Proving which of two geometries is lower

Example 1: sulfur dioxide with its O1–S–O3 angle at 105°, in 6-31G

A. Sulfur dioxide (O₂S, SMILES O=S=O, with its heavy atoms numbered from the left), with its O1–S–O3 angle set to 125°. Its nuclei are fixed at these points, in Å:
O1 0 −1.272 0.331
S 0 0 −0.331
O3 0 1.272 0.331
We keep 18 electrons in 24 localized RHF/6-31G orbitals, and freeze 14 core electrons. They are 9 filled, 3 empty valence and 12 outer. Its Hartree–Fock energy is −546.90011 hartree.

B. Sulfur dioxide (O₂S, SMILES O=S=O, with its heavy atoms numbered from the left), with its O1–S–O3 angle set to 105°. The nuclei that differ from A's are at O3 0 0.969 0.728. We keep 18 electrons in 24 localized RHF/6-31G orbitals, and freeze 14 core electrons. They are 9 filled, 3 empty valence and 12 outer. Its Hartree–Fock energy is −546.89891 hartree.

Each has a Hamiltonian H in its orbitals, defined by its integrals rounded to doubles. Let E(A) and E(B) be their lowest singlet energies, in this finite basis and not the continuum. They are in millihartree, each measured from its own Hartree–Fock energy as rounded above. Hartree–Fock means the solution that our iterations reach, which need not be the lowest. Bounds are proved, rounding errors included, and other numbers are only computed. The bounds on each energy are rounded outwards, and their sums and differences come from the printed numbers. A solve can stop short of its optimum, usually by under 0.1 millihartree, so two solves of the same program can differ slightly. We want the change in total energy from A to B, with the nuclei fixed. Hartree–Fock puts it at 1.20, so it is D = 1.20 + E(B) − E(A).

To gauge the correlation, we look at some of the strongest pair excitations, which move both electrons of a filled orbital i to an empty one a. Each couples to Hartree–Fock by K = (ia|ia) and lies Δ above it, so mixing in that one alone changes the energy by Δ/2 − √(Δ²/4 + K²).
A. Pair excitations: πx(O1–S) → πx*(O1–S–O3) has K = 124 and Δ = 802, which give −18.7; σ(O1–S) → σ*(O1–S) has K = 148 and Δ = 2335, which give −9.3.
B. Pair excitations: πx(O1–S) → πx*(O1–S–O3) has K = 125 and Δ = 758, which give −20.1; σ(S–O3) → σ*(S–O3) has K = 149 and Δ = 2331, which give −9.5.

A lower bound L comes from a semidefinite program that writes H − L as a sum of squares, plus terms that vanish at this electron number and spin. The P, Q and G conditions supply the squares O†O in which O is a sum of terms a_p a_q (P), of terms a†_p a†_q (Q), or of terms a†_p a_q and a constant (G). The T2′ condition supplies (C + u)†(C + u) + (C + v)(C + v)†, whose three-body parts cancel. Here C is a sum of cubic terms a†_p a_q a_r, and u and v are sums of single annihilators. We use the doublet part of T2′, in which C has spin ½ and is a sum of terms E_pq a_r, where E_pq = a†_p↑ a_q↑ + a†_p↓ a_q↓. The dual program minimizes the energy over one- and two-electron density matrices that give the vanishing terms a zero mean and no allowed square a negative one. No real state need have these relaxed density matrices. A square's mean is a quadratic form in its coefficients, so each condition says that this form's matrix has no negative eigenvalue. To write it, we normal-order the terms with respect to Hartree–Fock, and count distinct products of spin-orbital operators as orthonormal.

Upper bounds come from selected-CI trial states. For each energy we try two or more choices of orbitals and starting point, suggested by a rough solve with T2′ in full, and keep the most promising.

Errors don't cancel when we bound each energy separately: a lower bound on D needs lower bounds on the energies that it adds and upper bounds on those that it subtracts. We first compute a series of bounds on each energy, from cheap to costly. To see which of them matter for D, we then start from the cheapest and bring in the others one at a time. Each step goes where the slack is, as judged from the bounds already in use. We estimate each energy as its trial state's plus the second-order perturbation correction, and a bound's slack as its distance from that estimate. If a lower bound passes the estimate, we measure the slack from that bound instead. Where a second-order correction has too many terms to sum, we estimate it from a random sample of them. Until the sign of D is proved, we aim to prove the sign of its present estimate. A lower bound is raised by allowing T2′ on more index triples pqr, with any u and v. Occupied means filled in Hartree–Fock, and outer orbitals are the empty ones beyond the valence shells. We give the lowest eigenvalue of that T2′ matrix at the previous lower bound's relaxed density matrices, in thousandths. A negative eigenvalue is a violation, and any above −0.05 is shown as 0.

We start with the smallest trial states, and the lower bounds from P, Q and G alone:
energy | determinants | in | upper bound | correction | estimate | lower bound
E(A) | 3,000 | natural orbitals | −307.43 | −55.89 | −363.32 | −449.57
E(B) | 2,000 | localized orbitals | −297.47 | −55.69 | −353.16 | −446.96
So D ≥ 1.20 − 446.96 + 307.43 = −138.33 and D ≤ 1.20 − 297.47 + 449.57 = 153.30, and we estimate D ≈ 11.36.

Step 1, aiming to prove D > 0. The slack that we can reduce is 55.89 above E(A) and 93.80 below E(B).
We take the next lower bound on E(B), which allows T2′ on the 1944 triples with q and r occupied, where the lowest eigenvalue is −21.0. Then E(B) ≥ −417.98, which gains 28.98.
So D ≥ 1.20 − 417.98 + 307.43 = −109.35.

Step 2, aiming to prove D > 0. The slack that we can reduce is 55.89 above E(A) and 64.82 below E(B).
We take the next lower bound on E(B), which allows T2′ on the 10449 triples with at least one index occupied, where the lowest eigenvalue is −21.7. Then E(B) ≥ −365.70, which gains 52.28.
So D ≥ 1.20 − 365.70 + 307.43 = −57.07.

Step 3, aiming to prove D > 0. The slack that we can reduce is 55.89 above E(A) and 12.54 below E(B).
We take the next trial state for E(A), of about 15,000 determinants. Then E(A) ≤ −334.57, which gains 27.14, and the correction of −28.98 makes the estimate −363.55.
So D ≥ 1.20 − 365.70 + 334.57 = −29.93.

Step 4, aiming to prove D > 0. The slack that we can reduce is 28.98 above E(A) and 12.54 below E(B).
We take the next trial state for E(A), of about 150,000 determinants. Then E(A) ≤ −349.74, which gains 15.17, and the correction of −11.80 makes the estimate −361.54.
So D ≥ 1.20 − 365.70 + 349.74 = −14.76.

Step 5, aiming to prove D > 0. The slack that we can reduce is 11.80 above E(A) and 12.54 below E(B).
We take the next lower bound on E(B), which allows T2′ on all 13824 triples, where the lowest eigenvalue is −2.5. Then E(B) ≥ −361.63, which gains 4.07.
So D ≥ 1.20 − 361.63 + 349.74 = −10.69.

Step 6, aiming to prove D > 0. The slack that we can reduce is 11.80 above E(A).
We take the next trial state for E(A), of about 1.5 million determinants. Then E(A) ≤ −357.97, which gains 8.23, and the correction of −3.56 makes the estimate −361.53.
So D ≥ 1.20 − 361.63 + 357.97 = −2.46.

Step 7, aiming to prove D > 0. The slack that we can reduce is 3.56 above E(A).
We take the next trial state for E(A), of about 3 million determinants. Then E(A) ≤ −359.25, which gains 1.28, and the correction of −2.24 makes the estimate −361.49.
So D ≥ 1.20 − 361.63 + 359.25 = −1.18.

We have no more bounds that could help to prove D > 0. We narrow the interval from its other side.

Step 8. The slack that we can reduce is 88.08 below E(A) and 55.69 above E(B).
We take the next lower bound on E(A), which allows T2′ on the 1944 triples with q and r occupied, where the lowest eigenvalue is −20.4. Then E(A) ≥ −421.59, which gains 27.98.
So D ≤ 1.20 − 297.47 + 421.59 = 125.32.

Step 9. The slack that we can reduce is 60.10 below E(A) and 55.69 above E(B).
We take the next lower bound on E(A), which allows T2′ on the 10449 triples with at least one index occupied, where the lowest eigenvalue is −21.0. Then E(A) ≥ −368.84, which gains 52.75.
So D ≤ 1.20 − 297.47 + 368.84 = 72.57.

Step 10. The slack that we can reduce is 7.35 below E(A) and 55.69 above E(B).
We take the next trial state for E(B), of about 10,000 determinants. Then E(B) ≤ −324.33, which gains 26.86, and the correction of −34.01 makes the estimate −358.34.
So D ≤ 1.20 − 324.33 + 368.84 = 45.71.

Step 11. The slack that we can reduce is 7.35 below E(A) and 34.01 above E(B).
We take the next trial state for E(B), of about 100,000 determinants. Then E(B) ≤ −343.78, which gains 19.45, and the correction of −13.50 makes the estimate −357.28.
So D ≤ 1.20 − 343.78 + 368.84 = 26.26.

Step 12. The slack that we can reduce is 7.35 below E(A) and 13.50 above E(B).
We take the next trial state for E(B), of about 1 million determinants. Then E(B) ≤ −353.54, which gains 9.76, and the correction of −4.58 makes the estimate −358.12.
So D ≤ 1.20 − 353.54 + 368.84 = 16.50.

Step 13. The slack that we can reduce is 7.35 below E(A) and 4.58 above E(B).
We take the next lower bound on E(A), which allows T2′ on all 13824 triples, where the lowest eigenvalue is −2.8. Then E(A) ≥ −364.77, which gains 4.07.
So D ≤ 1.20 − 353.54 + 364.77 = 12.43.

Step 14. The slack that we can reduce is 4.58 above E(B).
We take the next trial state for E(B), of about 2.4 million determinants. Then E(B) ≤ −355.40, which gains 1.86, and the correction of −2.49 makes the estimate −357.89.
So D ≤ 1.20 − 355.40 + 364.77 = 10.57.

In the end −1.18 ≤ D ≤ 10.57, which is about −0.7 to 6.6 kcal/mol, and its sign stays unproved. The estimated slack that remains is 7.02 in the lower bounds and 4.73 in the upper bounds.

Example 2: the nitronium ion with its O1–N and N–O3 bonds stretched to 1.50 Å, in 6-31G*

The definitions and methods carry over from above, with every symbol now referring to this example.

A. The nitronium ion (NO₂⁺, SMILES O=[N+]=O, with its heavy atoms numbered from the left). Its nuclei are fixed at these points, in Å:
O1 0 0 1.091
N 0 0 0
O3 0 0 −1.091
We keep 16 electrons in 39 localized RHF/6-31G* orbitals, and freeze 6 core electrons. They are 8 filled, 4 empty valence and 27 outer. Its Hartree–Fock energy is −203.67713 hartree.

B. The nitronium ion (NO₂⁺, SMILES O=[N+]=O, with its heavy atoms numbered from the left), with its O1–N and N–O3 bonds stretched from 1.09 to 1.50 Å. The nuclei that differ from A's are at N 0 0 −0.409; O3 0 0 −1.909. We keep 16 electrons in 39 localized RHF/6-31G* orbitals, and freeze 6 core electrons. They are 8 filled, 4 empty valence and 27 outer. Its Hartree–Fock energy is −203.30181 hartree.

Let E(A) and E(B) be their lowest singlet energies, in this finite basis and not the continuum. They are in millihartree, each measured from its own Hartree–Fock energy as rounded above. We want the change in total energy from A to B, with the nuclei fixed. Hartree–Fock puts it at 375.32, so it is D = 375.32 + E(B) − E(A).

A. Pair excitations: πy(N–O3) → πy*(O1–N–O3) has K = 140 and Δ = 1213, which give −15.9; σ(O1–N) → σ*(O1–N) has K = 194 and Δ = 3730, which give −10.1.
B. Pair excitations: πy(O1–N) → πy*(O1–N–O3) has K = 122 and Δ = 796, which give −18.3; σ(O1–N–O3) → σ*(N–O3) has K = 129 and Δ = 1725, which give −9.6.

We start with the smallest trial states, and the lower bounds from P, Q and G alone:
energy | determinants | in | upper bound | correction | estimate | lower bound
E(A) | 3,000 | natural orbitals | −436.77 | −106.15 | −542.92 | −692.83
E(B) | 3,000 | localized orbitals | −533.13 | −145.89 | −679.02 | −935.64
So D ≥ 375.32 − 935.64 + 436.77 = −123.55 and D ≤ 375.32 − 533.13 + 692.83 = 535.02, and we estimate D ≈ 239.22.

Step 1, aiming to prove D > 0. The slack that we can reduce is 106.15 above E(A) and 256.62 below E(B).
We take the next lower bound on E(B), which allows T2′ on the 6464 triples with at least two indices occupied, where the lowest eigenvalue is −52.1. Then E(B) ≥ −884.12, which gains 51.52.
So D ≥ 375.32 − 884.12 + 436.77 = −72.03.

Step 2, aiming to prove D > 0. The slack that we can reduce is 106.15 above E(A) and 205.10 below E(B).
We take the next lower bound on E(B), which allows T2′ on the 13392 triples with at most one outer index, where the lowest eigenvalue is −47.0. Then E(B) ≥ −776.55, which gains 107.57.
So D ≥ 375.32 − 776.55 + 436.77 = 35.54.

That proves that A lies below B. We go on to narrow the interval.

Step 3. The slack that we can reduce is 149.91 below E(A), 106.15 above E(A), 97.53 below E(B) and 145.89 above E(B).
We take the next lower bound on E(A), which allows T2′ on the 6464 triples with at least two indices occupied, where the lowest eigenvalue is −27.1. Then E(A) ≥ −625.65, which gains 67.18.
So D ≤ 375.32 − 533.13 + 625.65 = 467.84.

Step 4. The slack that we can reduce is 82.73 below E(A), 106.15 above E(A), 97.53 below E(B) and 145.89 above E(B).
We take the next trial state for E(B), of about 60,000 determinants. Then E(B) ≤ −640.76, which gains 107.63, and the correction of −62.32 makes the estimate −703.08.
So D ≤ 375.32 − 640.76 + 625.65 = 360.21.

Step 5. The slack that we can reduce is 82.73 below E(A), 106.15 above E(A), 73.47 below E(B) and 62.32 above E(B).
We take the next trial state for E(A), of about 30,000 determinants. Then E(A) ≤ −497.25, which gains 60.48, and the correction of −43.14 makes the estimate −540.39.
So D ≥ 375.32 − 776.55 + 497.25 = 96.02.

Step 6. The slack that we can reduce is 85.26 below E(A), 43.14 above E(A), 73.47 below E(B) and 62.32 above E(B).
We take the next lower bound on E(A), which allows T2′ on the 13392 triples with at most one outer index, where the lowest eigenvalue is −9.2. Then E(A) ≥ −573.90, which gains 51.75.
So D ≤ 375.32 − 640.76 + 573.90 = 308.46.

Step 7. The slack that we can reduce is 33.51 below E(A), 43.14 above E(A), 73.47 below E(B) and 62.32 above E(B).
We take the next lower bound on E(B), which allows T2′ on all 59319 triples, where the lowest eigenvalue is −6.5. Then E(B) ≥ −741.33, which gains 35.22.
So D ≥ 375.32 − 741.33 + 497.25 = 131.24.

Step 8. The slack that we can reduce is 33.51 below E(A), 43.14 above E(A) and 62.32 above E(B).
We take the next trial state for E(B), of about 300,000 determinants. Then E(B) ≤ −674.43, which gains 33.67, and the correction of −36.91 makes the estimate −711.34.
So D ≤ 375.32 − 674.43 + 573.90 = 274.79.

Step 9. The slack that we can reduce is 33.51 below E(A), 43.14 above E(A) and 36.91 above E(B).
We take the next trial state for E(A), of about 300,000 determinants. Then E(A) ≤ −518.48, which gains 21.23, and the correction of −22.42 makes the estimate −540.90.
So D ≥ 375.32 − 741.33 + 518.48 = 152.47.

Step 10. The slack that we can reduce is 33.00 below E(A), 22.42 above E(A) and 36.91 above E(B).
We take the next trial state for E(B), of about 1.5 million determinants. Then E(B) ≤ −696.90, which gains 22.47, and the correction of −20.52 makes the estimate −717.42.
So D ≤ 375.32 − 696.90 + 573.90 = 252.32.

Step 11. The slack that we can reduce is 33.00 below E(A), 22.42 above E(A) and 20.52 above E(B).
We take the next lower bound on E(A), which allows T2′ on all 59319 triples, where the lowest eigenvalue is −5.4. Then E(A) ≥ −545.03, which gains 28.87.
So D ≤ 375.32 − 696.90 + 545.03 = 223.45.

Step 12. The slack that we can reduce is 22.42 above E(A) and 20.52 above E(B).
We take the next trial state for E(A), of about 1.5 million determinants. Then E(A) ≤ −529.04, which gains 10.56, and the correction of −10.85 makes the estimate −539.89.
So D ≥ 375.32 − 741.33 + 529.04 = 163.03.

Step 13. The slack that we can reduce is 10.85 above E(A) and 20.52 above E(B).
We take the next trial state for E(B), of about 3 million determinants. Then E(B) ≤ −703.43, which gains 6.53, and the correction of −16.40 makes the estimate −719.83.
So D ≤ 375.32 − 703.43 + 545.03 = 216.92.

Step 14. The slack that we can reduce is 10.85 above E(A).
We take the next trial state for E(A), of about 3 million determinants. Then E(A) ≤ −532.51, which gains 3.47, and the correction of −7.76 makes the estimate −540.27.
So D ≥ 375.32 − 741.33 + 532.51 = 166.50.

In the end 166.50 ≤ D ≤ 216.92, which is about 104.5 to 136.1 kcal/mol. The estimated slack that remains is 26.26 in the lower bounds and 24.16 in the upper bounds.